The Hartree–Fock weight in triplet germylene, from energy moments

Germylene, GeH₂, lies in the yz plane, with z pointing from Ge along the bisector of its two equal bonds. It has Ge–H = 1.55 Å and ∠HGeH = 119°. Ĥ is the Coulomb Hamiltonian of 6 electrons (28 more are frozen) in 6 orbitals: 8a₁² 4b₂² 9a₁¹ 4b₁¹ of Hartree–Fock (ROHF) in cc-pVDZ, and the 2 virtual combinations closest to the STO-3G space. Its rounded integrals define a finite-basis problem, not the continuum one. Energies are in mEh, with totals counted from E(ROHF) = −2076.427 Eh. The spin-averaged Fock levels are 8a₁ −670 (61% on Ge), 4b₂ −482 (60% on H), 9a₁ −181 (87% on Ge), 4b₁ −102 (100% on Ge), 10a₁ 361 (53% on Ge) and 5b₂ 461 (60% on Ge). Percentages are uncertified weights of orbitals on sets of like atoms and, below, of vectors in excitations i → a of the ROHF determinant (only the largest are listed).

ψ is the lowest of 51 ³B₁ states (in C₂v), with energy E₀. Bound w = |⟨Φ|ψ⟩|², for the ROHF determinant Φ, from its Lanczos coefficients a_k (diagonal) and b_k, which encode its energy moments, and a sharp floor under the second level. Bounds are rounded outwards. Widths are taken from the printed bounds; other table entries, intermediate steps and diagnostics use unrounded values.

As exceptions, (V/D)², the share of the variance and the share of the slack come from the printed numbers.

The second ³B₁ level (58% 8a₁ → 9a₁), rounded down, is β = 288. A verified Cholesky factorization of Ĥ − β plus a rank-one term proves that only ψ lies below it (this step needs the whole matrix, and is not timed below). So w is Φ's whole weight below 288. These are the heaviest excitations in ψ, each with the norm V and mean energy D of its part of ĤΦ, and the first-order weight (V/D)² (all uncertified):
excitation | coupling V | energy D | (V/D)² | weight in ψ
8a₁ 4b₂ → 10a₁ 5b₂ | 78 | 1530 | 0.0026 | 0.0050
4b₂² → 10a₁² | 72 | 1099 | 0.0043 | 0.0043
4b₂² → 5b₂² | 69 | 1315 | 0.0028 | 0.0029
4b₂² → 9a₁ 10a₁ | 34 | 765 | 0.0020 | 0.0029
8a₁ 4b₂ → 9a₁ 5b₂ | 52 | 1194 | 0.0019 | 0.0029

Their V² make up 63% of the variance, b₁² = 177.29². With a₁ = 0, Cantelli's inequality gives w ≥ 288²/(288² + 177.29²) ≈ 0.725. Next, a₂ = 1126.86, so the Ritz values are 563.43 ∓ √(563.43² + 177.29²) = −27.23 and 1154.09. As E₀ is below the first, averaging (Ĥ − 1154.09)² in Φ gives w ≤ (177.29² + 1154.09²)/1181.32² ≈ 0.977 (Gauss). For the other side, the pivots of the Lanczos matrix minus β start from d₁ = −288, with d₂ = 1126.86 − 288 + 177.29²/288 = 948.0. Closing the chain with a* = β + b₂²/d₂ = 288 + 332.08²/948.0 = 404.3 makes β an eigenvalue, with the levels −34.5, 288 and 1277.7 (Gauss–Radau) and the lowest eigenvector (1, −0.1948, 0.1474). No spectrum with these moments has less weight below β (Chebyshev–Markov–Stieltjes), so w ≥ 1/(1 + 0.1948² + 0.1474²) ≈ 0.943.

Repeating this for 7 steps (0.5 ms to find a_k and b_k), the lowest levels also enclose E₀ (Lehmann, Ritz). The last column uses the uncertified w = 0.97099:
k | a_k | b_k | d_k | a* | E₀ ≥ | E₀ ≤ | w ≥ | w ≤ | width/(1 − w)
1 | 0 | 177 | −288 | 179 | −109.2 | 0 | 0.725 | 1 | 9.5
2 | 1127 | 332 | 948 | 404 | −34.6 | −27.2 | 0.943 | 0.977 | 1.2
3 | 1534 | 613 | 1130 | 621 | −30.1 | −28.9 | 0.9662 | 0.9729 | 0.23
4 | 1571 | 619 | 951 | 691 | −29.51 | −29.28 | 0.9699 | 0.9716 | 0.059
5 | 1509 | 555 | 818 | 664 | −29.405 | −29.364 | 0.97077 | 0.97116 | 0.013
6 | 1440 | 616 | 776 | 777 | −29.3882 | −29.3788 | 0.97093 | 0.97105 | 0.0041
7 | 1467 | 616 | 690 | 839 | −29.3851 | −29.3827 | 0.970974 | 0.971005 | 0.0011

At k = 3, 71% of the slack is in the lower bound, whose spectrum puts 0.010 at 288. The true second level has 0.00018, and the heaviest excited levels have 0.0020 at 513 (77% 4b₂ → 5b₂), 0.0026 at 797 (52% 8a₁ → 10a₁) and 0.0070 at 1036 (31% 4b₂ 9a₁ → 10a₁ 5b₂), uncertified. Lowering β to 129 or 34 would leave w ≥ 0.952 or 0.874. Knowing E₀ = −29.38 would give Eckart's w ≥ 288/317.38 ≈ 0.907, and Gordon's w ≤ 1/(1 + (29.38/177.29)²) ≈ 0.974, and then [0.9668, 0.9716] at k = 2, [0.97030, 0.97111] at k = 3 and [0.97085, 0.97102] at k = 4.

Varying Ge–H, with new orbitals each time:
Ge–H | b₁ | a₂ | b₂ | β | w ≥ (Cantelli) | w at k = 2 | w later | heaviest excitation
1.30 Å | 175 | 1443 | 368 | 389 | 0.831 | [0.970, 0.986] | [0.9801, 0.9838] at k = 3 | 0.29% 8a₁ 4b₂ → 10a₁ 5b₂
1.55 Å | 177 | 1127 | 332 | 288 | 0.725 | [0.943, 0.977] | [0.9699, 0.9716] at k = 4 | 0.50% 8a₁ 4b₂ → 10a₁ 5b₂
1.80 Å | 182 | 877 | 318 | 189 | 0.519 | [0.875, 0.962] | [0.9463, 0.9504] at k = 4 | 0.74% 8a₁ 4b₂ → 10a₁ 5b₂
2.10 Å | 188 | 668 | 313 | 103 | 0.230 | [0.701, 0.936] | [0.9034, 0.9068] at k = 5 | 1.6% 4b₂² → 9a₁ 10a₁
2.50 Å | 189 | 547 | 315 | 31 | 0.026 | [0.388, 0.912] | [0.8326, 0.8352] at k = 7 | 6.4% 4b₂ → 5b₂

So w falls at each step from 1.30 Å to 2.50 Å.